Free energy of a three-state model with exclusions on the square lattice

Each site of the infinite square lattice is in one of the states a, b, c. Nearest neighbours may not form the pairs bb or cc, in either order. The states have activities (1, 1, 2). Bound κ = lim Z^(1/N), where Z sums these weights on a rectangle of N sites with free boundaries. The free energy per site is −kT ln κ.

Bounds are rounded outwards (lower ones down, upper ones up), and the gaps between them come from the printed numbers.

Let λₙ and μₙ be the growth factors of Z per row on an open strip and on a cylinder, with rows of n sites. Building Z column by column instead uses a matrix S that is symmetric, because the weights are mirror symmetric. Rayleigh's principle for S, with half of a strip as trial vector, gives κ^(n−m) ≥ λₙ/λₘ for odd m < n, and tr Sⁿ gives κⁿ ≤ μₙ for even n (Calkin–Wilf).

Each growth factor is the top eigenvalue of a transfer matrix T. Rows equivalent under spatial symmetry form one class. Entry (i, j) sums the weights of all rows of class j that can follow one of class i. Rows that are forbidden, or that nothing can follow, are left out.

Strip of 1, on a, b, c: T = [1 1 2; 1 0 2; 1 1 0] has the characteristic factor x³ − x² − 5x − 2, so λ₁ ≈ 2.9354.
Strip of 2, on aa, ab, ac, bc: T = [1 2 4 4; 1 1 4 2; 1 2 2 2; 1 1 2 2] has the characteristic factor x⁴ − 6x³ − 11x² + 2x + 4, so λ₂ ≈ 7.4338. Closing it changes nothing, so μ₂ = λ₂.
Strip of 3, on aaa, aab, aac, aba, abc, aca, acb, bab, bac, bcb, cac, cbc: T = [1 2 4 1 4 2 4 1 4 2 4 4; 1 1 4 1 4 2 2 0 2 0 4 4; 1 2 2 1 2 2 4 1 2 2 0 0; 1 2 4 0 0 2 4 1 4 2 4 0; 1 2 2 0 0 2 4 1 2 2 0 0; 1 2 4 1 4 0 0 1 4 0 4 4; 1 1 4 1 4 0 0 0 2 0 4 4; 1 0 4 1 4 2 0 0 0 0 4 4; 1 1 2 1 2 2 2 0 2 0 0 0; 1 0 4 1 4 0 0 0 0 0 4 4; 1 2 0 1 0 2 4 1 0 2 0 0; 1 2 0 0 0 2 4 1 0 2 0 0] maps (47, 36, 30, 36, 26, 35, 29, 29, 21, 25, 22, 20) to (896, 681, 574, 676, 486, 660, 553, 545, 401, 475, 420, 384), so 486/26 ≤ λ₃ ≤ 384/20. Numerically, λ₃ ≈ 18.988.
Cylinder of 3, on aaa, aab, aac, abc: T = [1 3 6 12; 1 2 6 8; 1 3 4 8; 1 2 4 6] maps (23, 18, 17, 14) to (347, 273, 257, 211), so 211/14 ≤ μ₃ ≤ 273/18. Numerically, μ₃ ≈ 15.104.
Cylinder of 4, on aaaa, aaab, aaac, aabc, abab, abac, abcb, acac, acbc, bcbc: T = [1 4 8 16 2 8 8 8 16 8; 1 3 8 12 1 6 4 8 12 4; 1 4 6 12 2 6 6 4 8 4; 1 3 6 10 1 4 4 4 8 4; 1 2 8 8 1 4 4 8 8 4; 1 3 6 8 1 6 2 4 4 0; 1 2 6 8 1 2 4 4 8 4; 1 4 4 8 2 4 4 4 8 4; 1 3 4 8 1 2 4 4 8 4; 1 2 4 8 1 0 4 4 8 4] maps (59, 45, 41, 35, 37, 28, 31, 33, 30, 28) to (2641, 2007, 1817, 1547, 1646, 1239, 1376, 1477, 1339, 1238), so 1547/35 ≤ μ₄ ≤ 2641/59. Numerically, μ₄ ≈ 44.427.

Each eigenvalue lies between a Rayleigh quotient and the largest ratio (Tv)ᵢ/vᵢ of a positive vector (Collatz–Wielandt), and what follows uses those enclosures unrounded, or the exact values. The table takes the best m, and gives the least gap so far in ln κ over the estimated entropy, Δ ≈ 0.74 per site.
n | m | κ ≥ | κ ≤ | gap/Δ | time
2 | 1 | 2.5324 | 2.7265 | 10% | <0.01 s
3 | 1 | 2.5433 | – | 9.4% | <0.01 s
4 | 3 | 2.5532 | 2.5818 | 1.5% | <0.01 s
5 | 3 | 2.5533 | – | 1.5% | <0.01 s
6 | 5 | 2.5534 | 2.5625 | 0.48% | <0.01 s
7 | 5 | 2.5534 | – | 0.48% | <0.01 s
8 | 7 | 2.5535 | 2.5570 | 0.19% | 0.07 s
9 | 7 | 2.5535 | – | 0.19% | 0.06 s
10 | 9 | 2.5535 | 2.5551 | 0.085% | 0.8 s
11 | 9 | 2.5535 | – | 0.085% | 0.6 s
12 | 11 | 2.55352 | 2.55422 | 0.037% | 10 s

Parity matters here: λ₃/λ₂ = 2.554247 exceeds κ and μ₃^(1/3) = 2.472 is below κ. The trial vector may also weight the states a, b, c along each side of the strip: (6, 5, 5) lifts √(λ₃/λ₁) from 2.5433 to 2.5499, and (18, 19, 20) lifts √(λ₅/λ₃) from 2.553362 to 2.553397.

Altogether 0.93747 ≤ ln κ ≤ 0.93775. With all weights raised to the powers 1 ∓ 0.05, μ₁₂ gives κ ≤ 2.52963 and κ ≤ 2.57939. As ln κ is convex in that power, chords to κ ≥ 2.55352 bound its slope, the mean log weight per site: 0.187 ≤ ⟨ln w⟩ ≤ 0.202. So the entropy has 0.735 ≤ ln κ − ⟨ln w⟩ ≤ 0.751.